Adsorbed layer on the rectangular lattice, with V₁, V₂, V₃ and W

The infinite rectangular lattice consists of the integer points (x, y), with metric R² = x² + 2y². Each site has an occupation n = 0 or 1, and H = Σ V nᵢnⱼ + Σ W nᵢnⱼnₖ, counting each pair once, with couplings labelled by symmetry class. The particles model adatoms on the hollow sites of an fcc(110) face, ignoring any lower symmetry of the substrate. W acts on every image of the straight row (0,0), (1,0), (2,0) (1 per site).

class | R² | example | pairs per site
1 | 1 | (0,0) to (1,0) | 1
2 | 2 | (0,0) to (0,1) | 1
3 | 3 | (0,0) to (1,1) | 2

Bound the least energy per site E₀ at each coverage θ from 0 to 1, for (V₁, V₂, V₃, W) = (4, −3, 3, 1), (3, 1, −2, −1), (−5, 2, 1, −1), (10, −1, 1, −1), (8, 4, 1, 1), (4, 1, 1, −1), (12, 5, 2, −4), (12, 12, 7, 6) and (8, 3, 2, 1).

With spatial averages θ = ⟨n⟩, P = ⟨nᵢnⱼ⟩ and T = ⟨nᵢnⱼnₖ⟩, the energy per site is E = V₁P₁ + V₂P₂ + 2V₃P₃ + WT. An inequality that holds in every state of a small cluster can be averaged over all the cluster's symmetry images. That makes it a linear constraint on these moments in any configuration, periodic or not. Below, a, b, c, … are the values on a cluster's sites, in order, and brackets give the classes of their pairs. Coexisting domains of two structures attain the chord between their points (θ, E). Kanamori's method proves a chord to be E₀ by writing E minus the chord as a sum of nonnegative terms.

For (4, −3, 3, 1), E = 4P₁ − 3P₂ + 6P₃ + T. A search of periodic cells suggests these structures, with moments (θ, P₁, P₂, P₃, T):
I: the empty lattice; (0, 0, 0, 0, 0); E = 0
II: particles only where x ≡ 0 mod 2 (2-site cell); (1/2, 0, 1/2, 0, 0); E = −3/2
III: vacancies only where x ≡ 0 mod 3 (3-site cell); (2/3, 1/3, 2/3, 1/3, 0); E = 4/3
IV: the full lattice; (1, 1, 1, 1, 1); E = 8

On the pair a (0,0), b (0,1) [in class 2], L₁ = ⟨b(1−a)⟩ = θ − P₂ ≥ 0.
Chord I–II is exact, as E + 3θ = 3L₁ + 4P₁ + 6P₃ + T ≥ 0.
On (0,0), (1,1) [in class 3], L₂ = ⟨(1−a)(1−b)⟩ = 1 − 2θ + P₃ ≥ 0.
On (0,0), (1,0) [in class 1], L₃ = ⟨(1−a)(1−b)⟩ = 1 − 2θ + P₁ ≥ 0.
Chord II–III is exact, as E − (17θ − 10) = 3L₁ + 6L₂ + 4L₃ + T ≥ 0.
On the straight row a (0,0), b (1,0), c (2,0) [ab, bc in class 1; abc in T], L₄ = ⟨b(1−a)(1−c)⟩ = θ − 2P₁ + T ≥ 0.
Chord III–IV is exact, as E − (20θ − 12) = 3L₁ + 6L₂ + 6L₃ + L₄ ≥ 0.

So at chemical potential μ the ground state has θ = 1/2 for −3 < μ < 17 and θ = 2/3 for 17 < μ < 20. A linear program at fixed θ also bounds E₀, starting from the range that the one-site moment leaves each term alone (Fréchet's inequalities). At the θ of II and III these already give E₀ ≥ −3/2 and 4/3, which they attain. The L add nothing there.

For (3, 1, −2, −1), E = 3P₁ + P₂ − 4P₃ − T. The candidates are:
I: θ = 0, E = 0
V: particles only where x + y ≡ 0 mod 2 (2-site cell); (1/2, 0, 0, 1/2, 0); E = −2
IV: θ = 1, E = −1

On the sites of L₂, L₅ = ⟨b(1−a)⟩ = θ − P₃ ≥ 0.
On the sites of L₄, ⟨ab(1−c) + bc(1−a)⟩ = 2P₁ − 2T, so L₆ = P₁ − T ≥ 0.
Chord I–V is exact, as E + 4θ = 4L₅ + L₆ + 2P₁ + P₂ ≥ 0.
On the sites of L₁, L₇ = ⟨(1−a)(1−b)⟩ = 1 − 2θ + P₂ ≥ 0.
Chord V–IV is exact, as E − (2θ − 3) = 2L₃ + 4L₅ + L₆ + L₇ ≥ 0.
So θ = 1/2 for −4 < μ < 2. At θ = 1/2 the linear program's bound, with Fréchet's inequalities always kept, drops from −2 to −5/2 without L₆. No other single L matters there.

For (−5, 2, 1, −1), E = −5P₁ + 2P₂ + 2P₃ − T. The candidates are:
I: θ = 0, E = 0
VI: particles only where y ≡ 0 mod 2 (2-site cell); (1/2, 1/2, 0, 0, 1/2); E = −3
IV: θ = 1, E = −2

Chord I–VI is exact, as E + 6θ = 6L₄ + 7L₆ + 2P₂ + 2P₃ ≥ 0.
Chord VI–IV is exact, as E − (2θ − 4) = 2L₂ + 6L₄ + 7L₆ + 2L₇ ≥ 0.
So θ = 1/2 for −6 < μ < 2.

For (10, −1, 1, −1), E = 10P₁ − P₂ + 2P₃ − T. The candidates are:
I: θ = 0, E = 0
II: θ = 1/2, E = −1/2
IV: θ = 1, E = 10

Chord I–II is exact, as E + θ = L₁ + L₆ + 9P₁ + 2P₃ ≥ 0.
Chord II–IV is exact, as E − (21θ − 11) = L₁ + 2L₂ + 9L₃ + L₆ ≥ 0.
So θ = 1/2 for −1 < μ < 21. At θ = 1/2 the linear program's bound drops from −1/2 to −1 without L₆. No other single L matters there.

For (8, 4, 1, 1), E = 8P₁ + 4P₂ + 2P₃ + T. The candidates are:
I: θ = 0, E = 0
VII: particles only where 2x + y ≡ 0 mod 4 (4-site cell); (1/4, 0, 0, 0, 0); E = 0
V: θ = 1/2, E = 1
VIII: vacancies only where x − y ≡ 0 mod 3 (3-site cell); (2/3, 1/3, 1/3, 1/2, 0); E = 5
IX: vacancies only where x + 2y ≡ 0 mod 4 (4-site cell); (3/4, 1/2, 1/2, 1/2, 1/4); E = 29/4
IV: θ = 1, E = 15

Chord I–VII is exact, as E = 8P₁ + 4P₂ + 2P₃ + T ≥ 0.
On the rectangle a (0,0), b (1,0), c (0,1), d (1,1) [ab, cd in class 1; ac, bd in 2; ad, bc in 3], the integer N = a+b+c+d has ⟨N⟩ = 4θ and ⟨N²⟩ = 4θ + 4P₁ + 4P₂ + 4P₃, so (N−1)(N−2) ≥ 0 gives L₈ = 1 − 4θ + 2P₁ + 2P₂ + 2P₃ ≥ 0.
Chord VII–V is exact, as E − (4θ − 1) = L₈ + 6P₁ + 2P₂ + T ≥ 0.
On the sites of L₈, N = a+b+c+d has ⟨N⟩ = 4θ and ⟨N²⟩ = 4θ + 4P₁ + 4P₂ + 4P₃, so (N−2)(N−3) ≥ 0 gives L₉ = 3 − 8θ + 2P₁ + 2P₂ + 2P₃ ≥ 0.
Chord V–VIII is exact, as E − (24θ − 11) = 6L₃ + 2L₇ + L₉ + T ≥ 0.
Chord VIII–IX is exact, as E − (27θ − 13) = 8L₃ + L₄ + 2L₇ + L₉ ≥ 0.
Chord IX–IV is exact, as E − (31θ − 16) = 2L₂ + 10L₃ + L₄ + 4L₇ ≥ 0.
So θ = 1/4 for 0 < μ < 4, θ = 1/2 for 4 < μ < 24, θ = 2/3 for 24 < μ < 27 and θ = 3/4 for 27 < μ < 31.

For (4, 1, 1, −1), E = 4P₁ + P₂ + 2P₃ − T. The candidates are:
I: θ = 0, E = 0
VII: θ = 1/4, E = 0
II: θ = 1/2, E = 1/2
X: vacancies only where 2x + y ≡ 0 mod 4 (4-site cell); (3/4, 1/2, 1/2, 1/2, 1/2); E = 3
IV: θ = 1, E = 6

Chord I–VII is exact, as E = L₆ + 3P₁ + P₂ + 2P₃ ≥ 0.
Chord VII–II is exact, as E − (2θ − 1/2) = L₆ + (1/2)L₈ + 2P₁ + P₃ ≥ 0.
Chord II–X is exact, as E − (10θ − 9/2) = L₂ + 2L₃ + L₆ + (1/2)L₉ ≥ 0.
Chord X–IV is exact, as E − (12θ − 6) = 2L₂ + 3L₃ + L₆ + L₇ ≥ 0.
So θ = 1/4 for 0 < μ < 2, θ = 1/2 for 2 < μ < 10 and θ = 3/4 for 10 < μ < 12. At θ = 1/2 the linear program's bound drops from 1/2 to 0 without L₆. No other single L matters there.

For (12, 5, 2, −4), E = 12P₁ + 5P₂ + 4P₃ − 4T. The candidates are:
I: θ = 0, E = 0
VII: θ = 1/4, E = 0
V: θ = 1/2, E = 2
X: θ = 3/4, E = 17/2
IV: θ = 1, E = 17

Chord I–VII is exact, as E = 4L₆ + 8P₁ + 5P₂ + 4P₃ ≥ 0.
Chord VII–V is exact, as E − (8θ − 2) = 4L₆ + 2L₈ + 4P₁ + P₂ ≥ 0.
Chord V–X is exact, as E − (26θ − 11) = 4L₃ + 4L₆ + L₇ + 2L₉ ≥ 0.
Chord X–IV is exact, as E − (34θ − 17) = 4L₂ + 8L₃ + 4L₆ + 5L₇ ≥ 0.
So θ = 1/4 for 0 < μ < 8, θ = 1/2 for 8 < μ < 26 and θ = 3/4 for 26 < μ < 34. At θ = 1/2 the linear program's bound drops from 2 to 0 without L₆. No other single L matters there.

For (12, 12, 7, 6), E = 12P₁ + 12P₂ + 14P₃ + 6T. The candidates are:
I: θ = 0, E = 0
VII: θ = 1/4, E = 0
II: θ = 1/2, E = 6
VIII: θ = 2/3, E = 15
IX: θ = 3/4, E = 41/2
IV: θ = 1, E = 44

Chord I–VII is exact, as E = 12P₁ + 12P₂ + 14P₃ + 6T ≥ 0.
Chord VII–II is exact, as E − (24θ − 6) = 6L₈ + 2P₃ + 6T ≥ 0.
On a (−1,0), b (0,0), c (1,0), d (0,1) [bd in 2; ad, cd in 3; abc in T], L₁₀ = ⟨abcd + a(1−b)(1−c)(1−d) + (1−a)(1−c)(1−d) + (1−a)(1−b)(1−d)⟩ = 2 − 5θ + P₂ + 2P₃ + T ≥ 0.
Chord II–VIII is exact, as E − (54θ − 21) = 2L₃ + 5L₉ + 2L₁₀ + 4T ≥ 0.
Chord VIII–IX is exact, as E − (66θ − 29) = 10L₃ + 4L₄ + 5L₉ + 2L₁₀ ≥ 0.
Chord IX–IV is exact, as E − (94θ − 50) = 14L₂ + 24L₃ + 6L₄ + 12L₇ ≥ 0.
So θ = 1/4 for 0 < μ < 24, θ = 1/2 for 24 < μ < 54, θ = 2/3 for 54 < μ < 66 and θ = 3/4 for 66 < μ < 94.

For (8, 3, 2, 1), E = 8P₁ + 3P₂ + 4P₃ + T. The candidates are:
I: θ = 0, E = 0
VII: θ = 1/4, E = 0
II: θ = 1/2, E = 3/2
IX: θ = 3/4, E = 31/4
IV: θ = 1, E = 16

Chord I–VII is exact, as E = 8P₁ + 3P₂ + 4P₃ + T ≥ 0.
Chord VII–II is exact, as E − (6θ − 3/2) = (3/2)L₈ + 5P₁ + P₃ + T ≥ 0.
Chord II–IX is exact, as E − (25θ − 11) = 6L₃ + L₉ + L₁₀ ≥ 0.
Chord IX–IV is exact, as E − (33θ − 17) = 4L₂ + 10L₃ + L₄ + 3L₇ ≥ 0.
So θ = 1/4 for 0 < μ < 6, θ = 1/2 for 6 < μ < 25 and θ = 3/4 for 25 < μ < 33.

The searches whose results were kept took 0.6 s.